Lowest energy at 8 flux quanta per cell in a hexagonal lattice with plane group p3m1

A spinless charge in the infinite plane has H = (−i∇ − A)² + V, with

V = −0.05 C₁ + 0.05 C₂ + 0.05 C₃
C₁ = cos x + cos y + cos(x − y)
C₂ = sin x − sin y − sin(x − y)
C₃ = cos(2x − y) + cos(x − 2y) + cos(x + y)

The coordinates are the phases bᵢ·r of the cell's reciprocal basis, so ∇² = ∂x² + ∂x∂y + ∂y², with energies in units of ħ²b₁²/2m. Reciprocal vectors G = (h, j) have integer entries, and |G|² = h² + hj + j². Lengths are in units of 1/b₁. The field B = curl A is uniform, and B times the cell's area is 2π × 8. Bound the bottom E₀ of the spectrum.

Bounds are rounded outwards (lower ones down, upper ones up) unless marked ≈, and the factors exp(−X/2) and √(1 − exp(−X)) below are rounded up. Percentages come from the printed numbers.

The cell's area is 4π²/√0.75, so B ≈ 1.10265779, and without V the Landau levels are (2n + 1)B. Term by term V ≥ −(0.05×3 + 0.05×3 + 0.05×3) = −0.45, and subdividing the cell proves V ≥ v = −0.122. Hence E₀ ≥ B + v ≥ 0.9806. By the diamagnetic inequality, E₀ is also at least its value with no field, which plane waves put above −0.0079. To mix the two, let K = (−i∇ − A)² ≥ B and write H = 0.9K + (0.1K + V). The bracket is at least the bottom of −0.1∇² + V, which plane waves put above −0.0396. So E₀ ≥ 0.9B − 0.0396 ≥ 0.9527, which gains nothing.

Let P project on the lowest Landau level. It turns a wave exp(iG·r) into exp(−X/2) times a unitary, with X = |G|²/2B. These are the waves of V and V²:

wave | G² | sum of coefficients' sizes ≤ | X | exp(−X/2) ≤
C₁ | 1 | 3 | 0.4534 | 0.798
C₂ | 1 | 3 | 0.4534 | 0.798
C₃ | 3 | 3 | 1.360 | 0.507
C₄ = cos 2x + cos 2y + cos(2x − 2y) | 4 | 3 | 1.814 | 0.404
C₅ = sin 2x − sin 2y − sin(2x − 2y) | 4 | 3 | 1.814 | 0.404
C₆ = cos(3x − 2y) + cos(3x − y) + cos(2x − 3y) + cos(2x + y) + cos(x − 3y) + cos(x + 2y) | 7 | 6 | 3.17 | 0.205
C₇ = sin(3x − 2y) − sin(3x − y) + sin(2x − 3y) − sin(2x + y) − sin(x − 3y) + sin(x + 2y) | 7 | 6 | 3.17 | 0.205
C₈ = cos 3x + cos 3y + cos(3x − 3y) | 9 | 3 | 4.081 | 0.130
C₉ = cos(4x − 2y) + cos(2x − 4y) + cos(2x + 2y) | 12 | 3 | 5.44 | 0.066

So ‖PVP‖ ≤ 0.15×0.798 + 0.15×0.798 + 0.15×0.507 = 0.31545. Each wave leaks out of the level with amplitude √(1 − exp(−X)), so the squared coupling to higher levels is at most (0.15×0.604 + 0.15×0.604 + 0.15×0.863)² ≤ 0.0966. It's also at most ‖PV²P‖, and
V² = 0.01125 − 0.005 C₁ + 0.01 C₂ + 0.0075 C₃ − 0.005 C₄ − 0.0075 C₅ − 0.0025 C₆ − 0.0025 C₇ + 0.0025 C₈ + 0.00125 C₉
makes that at most 0.01125 + 0.015×0.798 + 0.03×0.798 + 0.0225×0.507 + 0.015×0.404 + 0.0225×0.404 + 0.015×0.205 + 0.015×0.205 + 0.0075×0.13 + 0.00375×0.066 ≤ 0.0811. The two blocks of H are at least B − 0.31545 ≥ 0.78720 and 3B + v ≥ 3.18597. The 2×2 matrix with that diagonal and squared coupling 0.0811 gives E₀ ≥ 0.7538, which is no improvement. From above, the level's Gaussian state damps each wave by exp(−X). Centred at (1/3, 1/6)π, where C₁ ≈ 2.232, C₂ ≈ −0.134 and C₃ ≈ 1.000, it gives E₀ ≤ 1.0404.

The unitaries for (1, 0) and (0, 1) commute up to exp(±2πi × 1/8), so they reduce to 8×8 clock and shift matrices, times phases exp(iθ₁) and exp(iθ₂). Now let P keep N levels. At each θ, Ritz's method gives an upper bound. Any E < (2N + 1)B + v is a lower one if no eigenvalue falls below it on subtracting [PV²P − (PVP)²]/[(2N + 1)B + v − E] (Schur). The best state's energy is stationary in θ, so a grid of half-spacing δ misses it by at most ½Σ|V(G)|(|h| + |j|)²δ² ≈ 0.762δ², an allowance that the lower bounds include.

N | (2N + 1)B + v | E₀ ≥ | E₀ ≤ | width/(B − E₀) | allowance for θ | time
1 | 3.19 | 1.02870 | 1.02935 | 0.88% | 4.5×10⁻⁶ | 0.5 s
2 | 5.39 | 1.02896 | 1.02921 | 0.34% | 4.5×10⁻⁶ | 0.6 s
4 | 9.80 | 1.029013 | 1.029044 | 0.042% | 4.5×10⁻⁶ | 0.9 s
8 | 18.62 | 1.0290158 | 1.0290204 | 0.0062% | 4.5×10⁻⁶ | 3.0 s

So 1.0290158 ≤ E₀ ≤ 1.0290204, and the lattice lowers the energy by between 0.0736373 and 0.0736420. The lowest level's upper bound alone finds 99.6% of the proved 0.0736373. At other fields:

flux quanta | B | E₀ | B − E₀
0 | 0 | [−0.0079, −0.0078] | [0.0078, 0.0079]
4 | 0.55133 | [0.4908, 0.4911] | [0.0602, 0.0606]
8 | 1.10265779 | [1.0290158, 1.0290204] | [0.0736373, 0.0736420]
16 | 2.20532 | [2.1178, 2.1180] | [0.0873, 0.0876]